Free energy of the general five-state clock model on the Shastry–Sutherland lattice

The infinite Shastry–Sutherland lattice has sites A, B, C and D in each cell (x,y). The bonds are A–B, A–B(−1,0), A–C, A–C(0,−1), A–D(−1,−1), B–C, B–D, B–D(0,−1), C–D, C–D(−1,0) and their translates, where a bare letter means cell 0. Each site has an arrow at 0 to 4 times 72°. δᵢⱼ is 1 for parallel arrows, aᵢⱼ is 1 for arrows 72° apart, and both are otherwise 0. The Boltzmann weight has a factor (3/2)^δᵢⱼ · 2^aᵢⱼ for each bond. Z sums these weights on a box of N sites with free boundaries. Bound p = lim (ln Z)/N, which is −βf per site.

Bounds are rounded outwards (lower ones down, upper ones up). Gaps and percentages come from the printed numbers.

The best product state found is uniform. By Gibbs–Bogoliubov, p is at least any state's entropy plus its mean log weight, here ln 5 + (1/2) ln(3/2) + ln 2, so p ≥ 2.5053.

Order the sites by y, then x, then letter, and write the weight as a product of one factor W per site, which depends on that site and on a few earlier ones, its shield. Summing over the last site turns its W into a number R(shield), and so on backwards, so each site multiplies Z by between min R and max R. Moving a positive factor from some sites in one W to their translates in another leaves p unchanged, and can make R more even. Each site is numbered 0, and its shield 1, 2, … is the first k of its list, but always includes those before the semicolon, with which it interacts.
A: B(−1,0), C(0,−1), D(−1,−1); D(−1,0), D(0,−1), C(1,−1)
B: A, D(0,−1); D(−1,0), C(1,−1), D(1,−1), C(2,−1)
C: B, A, D(−1,0); D(1,−1), D(−2,0), C(1,−1)
D: C, B; D(1,−1), D(−1,0), C(1,−1), D(0,−1)
Shield states are listed up to rotations and reflections of all the spins together.

With nothing moved, only the sites that interact with site 0 matter.
A: W = (3/2)^(δ₀₁ + δ₀₂ + δ₀₃) · 2^(a₀₁ + a₀₂ + a₀₃), so R(000) = 27/8 + 2×8 + 2 = 171/8, R(001) = R(010) = R(011) = 9/2 + 6 + 2 + 1 + 4 = 35/2, R(002) = R(020) = R(022) = 9/4 + 8 + 3/2 + 2 + 4 = 71/4, R(012) = R(014) = R(021) = 2×3 + 6 + 2×2 = 16, R(013) = R(023) = R(024) = 2×3 + 2×4 + 3/2 = 31/2.
B: W = (3/2)^(δ₀₁ + δ₀₂) · 2^(a₀₁ + a₀₂), so R(00) = 9/4 + 2×4 + 2 = 49/4, R(01) = R(02) = 2×3 + 2×2 + 1 = 11.
C: W = (3/2)^(δ₀₁ + δ₀₂ + δ₀₃) · 2^(a₀₁ + a₀₂ + a₀₃), so R(000) = 27/8 + 2×8 + 2 = 171/8, R(001) = R(010) = R(011) = 9/2 + 6 + 2 + 1 + 4 = 35/2, R(002) = R(020) = R(022) = 9/4 + 8 + 3/2 + 2 + 4 = 71/4, R(012) = R(014) = R(021) = 2×3 + 6 + 2×2 = 16, R(013) = R(023) = R(024) = 2×3 + 2×4 + 3/2 = 31/2.
D: W = (3/2)^(δ₀₁ + δ₀₂) · 2^(a₀₁ + a₀₂), so R(00) = 9/4 + 2×4 + 2 = 49/4, R(01) = R(02) = 2×3 + 2×2 + 1 = 11.
Hence 31/2 × 11 × 31/2 × 11 ≤ e^(4p) ≤ 171/8 × 49/4 × 171/8 × 49/4, and 2.569 ≤ p ≤ 2.784.

At k = 2, move factors from 1,3 of A to 0,2 of B; 2,3 of A to 0,3 of C; 1,2 of C to 0,1 of B and 1,2 of D to 0,1 of C.
A: W = (3/2)^(δ₀₁ + δ₀₂ + δ₀₃) · 2^(a₀₁ + a₀₂ + a₀₃) · (7/8)^δ₁₃ · (12/13)^δ₂₃, so R(000) = 3591/208, R(001) = 35/2, R(002) = 9/4 + 8 + 3/2 + 2 + 4 = 71/4, R(010) = 63/16 + 21/4 + 7/4 + 7/8 + 7/2 = 245/16, R(011) = 210/13, R(012) = R(014) = R(021) = 16, R(013) = R(023) = R(024) = 31/2, R(020) = 497/32, R(022) = 213/13.
B: W = (3/2)^(δ₀₁ + δ₀₂) · 2^(a₀₁ + a₀₂) · (8/7)^δ₀₂ · (7/6)^δ₀₁, so R(00) = 3 + 2×4 + 2 = 13, R(01) = 7/2 + 24/7 + 2×2 + 1 = 167/14, R(02) = 7/4 + 4 + 12/7 + 2×2 = 321/28.
C: W = (3/2)^(δ₀₁ + δ₀₂ + δ₀₃) · 2^(a₀₁ + a₀₂ + a₀₃) · (13/12)^δ₀₃ · (6/7)^δ₁₂ · (9/8)^δ₀₁, so R(000) = 3.526 + 2×6.857 + 2×0.857 ≈ 18.95, R(001) = 15.91, R(002) = 2.17 + 6.86 + 1.39 + 1.71 + 3.43 = 15.56, R(010) = 18.48, R(011) = 18.63, R(012) = 16.63, R(013) = 16.00, R(014) = 17.00, R(020) = 18.24, R(021) = 16.88, R(022) = 18.13, R(023) = 15.94, R(024) = 16.13.
D: W = (3/2)^(δ₀₁ + δ₀₂) · 2^(a₀₁ + a₀₂) · (8/9)^δ₁₂, so R(00) = 2 + 2×32/9 + 2×8/9 = 98/9, R(01) = R(02) = 2×3 + 2×2 + 1 = 11.
Hence, rounding outwards, 245/16 × 321/28 × 15.56 × 98/9 ≤ e^(4p) ≤ 71/4 × 13 × 18.96 × 11, and 2.575 ≤ p ≤ 2.696.

At k = 4, move factors from 1,2 of A to 0,4 of B; 1,3 of A to 0,2 of B; 2,3 of A to 0,3 of C; 2,3 of C to 0,4 of A; 1,2 of C to 0,1 of B; 1,3 of C to 0,3 of B and 1,2 of D to 0,1 of C.
A: W = (3/2)^(δ₀₁ + δ₀₂ + δ₀₃) · 2^(a₀₁ + a₀₂ + a₀₃) · (9/10)^(δ₁₂ + δ₁₃ + δ₂₃) · (11/10)^δ₀₄. The 63 sums run from R(0133) = 2×3.00 + 2×4.00 + 1.65 = 15.65 to R(0021) = 2.03 + 7.92 + 1.35 + 1.80 + 3.60 = 16.70.
B: W = (3/2)^(δ₀₁ + δ₀₂) · 2^(a₀₁ + a₀₂) · (10/9)^(δ₀₂ + δ₀₄) · (11/10)^(δ₀₁ + δ₀₃). The 63 sums run from R(0220) = 2×1.833 + 4.000 + 2×2.000 ≈ 11.67 to R(0011) = 2.75 + 4.89 + 2 + 4.00 = 13.64.
C: W = (3/2)^(δ₀₁ + δ₀₂ + δ₀₃) · 2^(a₀₁ + a₀₂ + a₀₃) · (10/9)^(δ₀₁ + δ₀₃) · (10/11)^(δ₁₂ + δ₁₃ + δ₂₃). The 63 sums run from R(0130) = 3.33 + 3.00 + 2×4.00 + 1.67 = 16.00 to R(0140) = 6.67 + 3.00 + 2×2.00 + 3.33 = 17.00.
D: W = (3/2)^(δ₀₁ + δ₀₂) · 2^(a₀₁ + a₀₂) · (9/10)^δ₁₂, so R(0000) = R(0001) = R(0002) = R(0010) = R(0011) = R(0012) = R(0013) = R(0014) = R(0020) = R(0021) = R(0022) = R(0023) = R(0024) = 81/40 + 2×18/5 + 2×9/10 = 441/40, and otherwise R = 11.
Hence, rounding outwards, 15.65 × 11.66 × 16.00 × 11 ≤ e^(4p) ≤ 16.70 × 13.64 × 17.00 × 441/40, and 2.594 ≤ p ≤ 2.666.

Next, arbitrary moved factors are optimized for each side separately, the lower one by a local search. The upper bound is then the Markov entropy decomposition, which replaces the entropy per site by that of a site given its shield. Gaps are relative to Δ = p − 2.5053, the gain over uniformly random states, which is 0.120 at the midpoint of the best bounds.
k | shield states | p ≥ | p ≤ | gap/Δ | time
2 | 32 | 2.586 | 2.687 | 84% | 0.09 s
3 | 52 | 2.598 | 2.669 | 59% | 0.1 s
4 | 252 | 2.610 | 2.649 | 33% | 0.2 s
5 | 1,252 | 2.6205 | 2.6297 | 7.7% | 1 s
6 | 6,252 | 2.6240 | 2.6268 | 2.3% | 18 s

The Bethe approximation, 2.6231, lies 0.75% of Δ below the best lower bound. At k = 4, the upper bound is 2.784 with nothing moved, no better with one-site factors, 2.652 with pairs and 2.649 with triples, as with all factors.

The local distribution that attains the k = 6 upper bound has, uncertified, ⟨δᵢⱼ⟩ = 0.223 and ⟨aᵢⱼ⟩ = 0.526, against 0.200 and 0.400 in the product state. With the weight 2^(aᵢⱼ) changed to w^(aᵢⱼ), the bounds on p are these.
w | product state ≥ | k = 4 ≥ | k = 4 ≤
5/4 | 2.035 | 2.060 | 2.077
3/2 | 2.217 | 2.259 | 2.282
5/3 | 2.322 | 2.382 | 2.411
2 | 2.505 | 2.610 | 2.649
5/2 | 2.728 | 2.905 | 2.965
3 | 2.917 | 3.156 | 3.239
5 | 3.768 | 3.900 | 4.074